Free energy of the ternary alloy on the square lattice

The infinite square lattice has a site at each integer (x,y). Bonds join sites that differ by (1,0) or (0,1). Each site holds an atom a, b or c, at equal chemical potentials. aᵢ is 1 if site i holds a, [ab]ᵢⱼ is 1 if the two sites hold one a and one b, both are otherwise 0, and so on. The Boltzmann weight has a factor (1/8)^([ab]ᵢⱼ) · (3/2)^([ac]ᵢⱼ − [bc]ᵢⱼ) for each bond. Bound κ = lim Z^(1/N), where Z sums these weights on a rectangle of N sites with free boundaries. The free energy per site is −kT ln κ.

Bounds are rounded outwards (lower ones down, upper ones up). Gaps and percentages come from the printed numbers.

Let λₙ and μₙ be the growth factors of Z per row on an open strip and on a cylinder, with rows of n sites. Building Z column by column instead uses a matrix S that is symmetric, because the weights are mirror symmetric. Rayleigh's principle for S, with half of a strip as trial vector, gives κ^(n−m) ≥ λₙ/λₘ for odd m < n, and tr Sⁿ gives κⁿ ≤ μₙ for even n (Calkin–Wilf).

Each growth factor is the top eigenvalue of a transfer matrix T. Rows equivalent under spatial symmetry form one class. Entry (i, j) sums the weights of all rows of class j that can follow one of class i.

Strip of 1, on a, b, c: 24T = [24 3 36; 3 24 16; 36 16 24] has the characteristic factor x³ − 72x² + 167x + 20184, so λ₁ ≈ 2.6905.
Strip of 2, on aa, ab, ac, bb, bc, cc: 13824T = [13824 432 62208 216 3456 31104; 1728 1755 17712 1728 14592 13824; 20736 1476 67392 1152 10368 20736; 216 432 3456 13824 12288 6144; 2592 2736 23328 9216 13312 9216; 31104 3456 62208 6144 12288 13824] maps (33, 12, 34, 5, 13, 34) to (3679992, 1348644, 3838896, 567576, 1444000, 3843456), so 1444000/13 ≤ 13824λ₂ ≤ 567576/5. Numerically, λ₂ ≈ 8.1464.

Each eigenvalue lies between a Rayleigh quotient and the largest ratio (Tv)ᵢ/vᵢ of a positive vector (Collatz–Wielandt), and what follows uses those enclosures unrounded, or the exact values. The table takes the best m, and gives the least gap so far in ln κ over the estimated entropy, Δ ≈ 0.674 per site.
n | m | κ ≥ | κ ≤ | gap/Δ | time
2 | 1 | 3.0277 | 3.2253 | 9.4% | <0.01 s
3 | 1 | 3.0846 | – | 6.6% | <0.01 s
4 | 3 | 3.1483 | 3.1512 | 0.14% | <0.01 s
5 | 3 | 3.1485 | – | 0.13% | <0.01 s
6 | 5 | 3.14873 | 3.14887 | 0.0066% | 0.01 s
7 | 5 | 3.14874 | – | 0.0061% | <0.01 s
8 | 7 | 3.1487418 | 3.1487499 | 0.00038% | 0.07 s
9 | 7 | 3.1487419 | – | 0.00038% | 0.08 s
10 | 9 | 3.14874192 | 3.14874250 | 2.7×10⁻⁵% | 0.9 s
11 | 9 | 3.14874192 | – | 2.7×10⁻⁵% | 0.8 s
12 | 11 | 3.148741922 | 3.148741967 | 2.1×10⁻⁶% | 10 s

Parity matters here: λ₇/λ₆ = 3.148742018 exceeds κ and μ₃^(1/3) = 3.137 is below κ. In ln κ, the row n = 4 lies 0.021% of Δ below the best lower bound and 0.12% above the best upper one, whereas the naive λ₄^(1/4) = 2.996 lies 7.4% below the lower.

Altogether 1.147002983 ≤ ln κ ≤ 1.147002998. Averaging each interaction independently, like Pauling, gives κ ≈ 3 × (91/108)² = 2.1299, whose logarithm lies 58% of Δ below the lower bound.